Temple's inequality for a lattice exciton on an open chain of three sites

The bonds ⟨ij⟩ are 1–2, 2–3. An electron hops with amplitude −t and a hole with −t′. They have energy U on the same site and V on bonded sites. Enclose the lowest eigenvalue E₀ for
  (a) t = 2; t′ = 4; U = −2; V = −1
  (b) t = 3; t′ = 2; U = −3; V = −1
  (c) t = 3; t′ = 2; U = −6; V = 0

Bounds on energies and overlaps are rounded outwards (lower ones down, upper ones up). Percentages come from the rounded numbers as printed.

(a) Let ψ depend on the particles' sites, in the order named. No off-diagonal element is positive, so by Perron–Frobenius some ground state is nonnegative and has every symmetry. Up to the site permutation (1 3), the amplitudes (with their weights) are ψ₁ on [1,1] (2), ψ₂ on [1,2] (2), ψ₃ on [1,3] (2), ψ₄ on [2,1] (2), ψ₅ on [2,2] (1). The weight w counts the configurations that share an amplitude. H is symmetric for the squared norm Σ wψ², and ⟨H⟩ = Σ wψ(Hψ)/Σ wψ². On the amplitudes, H acts as
  (Hψ)₁ = −2ψ₁ − 4ψ₂ − 2ψ₄
  (Hψ)₂ = −4ψ₁ − ψ₂ − 4ψ₃ − 2ψ₅
  (Hψ)₃ = −4ψ₂ − 2ψ₄
  (Hψ)₄ = −2ψ₁ − 2ψ₃ − ψ₄ − 4ψ₅
  (Hψ)₅ = −4ψ₂ − 8ψ₄ − 2ψ₅

Delete row and column 5. What is left maps (3, 3, 2, 2) to (−22, −23, −16, −12), so none of its levels is below the smallest entry-by-entry ratio of the second vector to the first (Barta). By interlacing, the second level of these equations is at least β = −8. Then ⟨(H − E₀)(H − β)⟩ ≥ 0 gives E₀ ≥ ⟨H⟩ − σ²/(β − ⟨H⟩), for a state of variance σ² with ⟨H⟩ < β (Temple), while E₀ ≤ ⟨H⟩.

ψ = (2, 3, 2, 3, 4) has Hψ = (−22, −27, −18, −27, −44), and
  ⟨ψ|ψ⟩ = 8 + 18 + 8 + 18 + 16 = 68
  ⟨ψ|Hψ⟩ = −88 − 162 − 72 − 162 − 176 = −660
  ⟨Hψ|Hψ⟩ = 968 + 1458 + 648 + 1458 + 1936 = 6468
So ⟨H⟩ = −660/68 = −165/17 ≤ −9.7058 and σ² = 6468/68 − (660/68)² ≈ 0.9135. In terms of the three sums, Temple's bound is (β⟨ψ|Hψ⟩ − ⟨Hψ|Hψ⟩)/(β⟨ψ|ψ⟩ − ⟨ψ|Hψ⟩), so E₀ ≥ [−8·(−660) − 6468]/[−8·68 + 660] = −297/29 ≥ −10.2414.

ψ = (6, 8, 5, 8, 12) has Hψ = (−60, −76, −48, −78, −120), and
  ⟨ψ|ψ⟩ = 72 + 128 + 50 + 128 + 144 = 522
  ⟨ψ|Hψ⟩ = −720 − 1216 − 480 − 1248 − 1440 = −5104
  ⟨Hψ|Hψ⟩ = 7200 + 11552 + 4608 + 12168 + 14400 = 49928
So ⟨H⟩ = −5104/522 = −88/9 ≤ −9.7777 and σ² = 49928/522 − (5104/522)² ≈ 0.0426. Then E₀ ≥ [−8·(−5104) − 49928]/[−8·522 + 5104] = −1137/116 ≥ −9.8018. This state's squared overlap with the ground state is at least (β − ⟨H⟩)/(β − E₀) (Eckart), and so by the lower bound at least 0.986.

Hence −9.8018 ≤ E₀ ≤ −9.7777, a gap of 0.31% of the trial energy's depth below the best unsymmetrized configuration (at −2). Numerically (uncertified) E₀ ≈ −9.7822, so the lower bound has 81% of the slack.

(b) Now
  (Hψ)₁ = −3ψ₁ − 2ψ₂ − 3ψ₄
  (Hψ)₂ = −2ψ₁ − ψ₂ − 2ψ₃ − 3ψ₅
  (Hψ)₃ = −2ψ₂ − 3ψ₄
  (Hψ)₄ = −3ψ₁ − 3ψ₃ − ψ₄ − 2ψ₅
  (Hψ)₅ = −6ψ₂ − 4ψ₄ − 3ψ₅

Delete row and column 5. What is left maps (4, 2, 2, 3) to (−25, −14, −13, −21), so β = −7.

ψ = (2, 2, 1, 2, 4) has Hψ = (−16, −20, −10, −19, −32), and
  ⟨ψ|ψ⟩ = 8 + 8 + 2 + 8 + 16 = 42
  ⟨ψ|Hψ⟩ = −64 − 80 − 20 − 76 − 128 = −368
  ⟨Hψ|Hψ⟩ = 512 + 800 + 200 + 722 + 1024 = 3258
So ⟨H⟩ = −368/42 = −184/21 ≤ −8.7619 and σ² = 3258/42 − (368/42)² ≈ 0.8005. Then E₀ ≥ [−7·(−368) − 3258]/[−7·42 + 368] = −341/37 ≥ −9.2163.

ψ = (6, 7, 4, 7, 12) has Hψ = (−53, −63, −35, −61, −106), and
  ⟨ψ|ψ⟩ = 72 + 98 + 32 + 98 + 144 = 444
  ⟨ψ|Hψ⟩ = −636 − 882 − 280 − 854 − 1272 = −3924
  ⟨Hψ|Hψ⟩ = 5618 + 7938 + 2450 + 7442 + 11236 = 34684
So ⟨H⟩ = −3924/444 = −327/37 ≤ −8.8378 and σ² = 34684/444 − (3924/444)² ≈ 0.0097. Then E₀ ≥ [−7·(−3924) − 34684]/[−7·444 + 3924] = −451/51 ≥ −8.8432. This state's squared overlap with the ground state is at least 0.997.

Hence −8.8432 ≤ E₀ ≤ −8.8378, a gap of 0.093% of the trial energy's depth below the best unsymmetrized configuration (at −3). Numerically E₀ ≈ −8.83914, so the lower bound has 75% of the slack.

(c) Now
  (Hψ)₁ = −6ψ₁ − 2ψ₂ − 3ψ₄
  (Hψ)₂ = −2ψ₁ − 2ψ₃ − 3ψ₅
  (Hψ)₃ = −2ψ₂ − 3ψ₄
  (Hψ)₄ = −3ψ₁ − 3ψ₃ − 2ψ₅
  (Hψ)₅ = −6ψ₂ − 4ψ₄ − 6ψ₅

Delete row and column 5. What is left maps (5, 2, 2, 3) to (−43, −14, −13, −21), so β = −43/5.

ψ = (2, 2, 1, 2, 4) has Hψ = (−22, −18, −10, −17, −44), and
  ⟨ψ|ψ⟩ = 8 + 8 + 2 + 8 + 16 = 42
  ⟨ψ|Hψ⟩ = −88 − 72 − 20 − 68 − 176 = −424
  ⟨Hψ|Hψ⟩ = 968 + 648 + 200 + 578 + 1936 = 4330
So ⟨H⟩ = −424/42 = −212/21 ≤ −10.0952 and σ² = 4330/42 − (424/42)² ≈ 1.1814. Then E₀ ≥ [−(43/5)·(−424) − 4330]/[−(43/5)·42 + 424] = −1709/157 ≥ −10.8854.

ψ = (7, 6, 3, 6, 14) has Hψ = (−72, −62, −30, −58, −144), and
  ⟨ψ|ψ⟩ = 98 + 72 + 18 + 72 + 196 = 456
  ⟨ψ|Hψ⟩ = −1008 − 744 − 180 − 696 − 2016 = −4644
  ⟨Hψ|Hψ⟩ = 10368 + 7688 + 1800 + 6728 + 20736 = 47320
So ⟨H⟩ = −4644/456 = −387/38 ≤ −10.1842 and σ² = 47320/456 − (4644/456)² ≈ 0.0538. Then E₀ ≥ [−(43/5)·(−4644) − 47320]/[−(43/5)·456 + 4644] = −9227/903 ≥ −10.2182. This state's squared overlap with the ground state is at least 0.978.

Hence −10.2182 ≤ E₀ ≤ −10.1842, a gap of 0.81% of the trial energy's depth below the best unsymmetrized configuration (at −6). Numerically E₀ ≈ −10.1898, so the lower bound has 84% of the slack.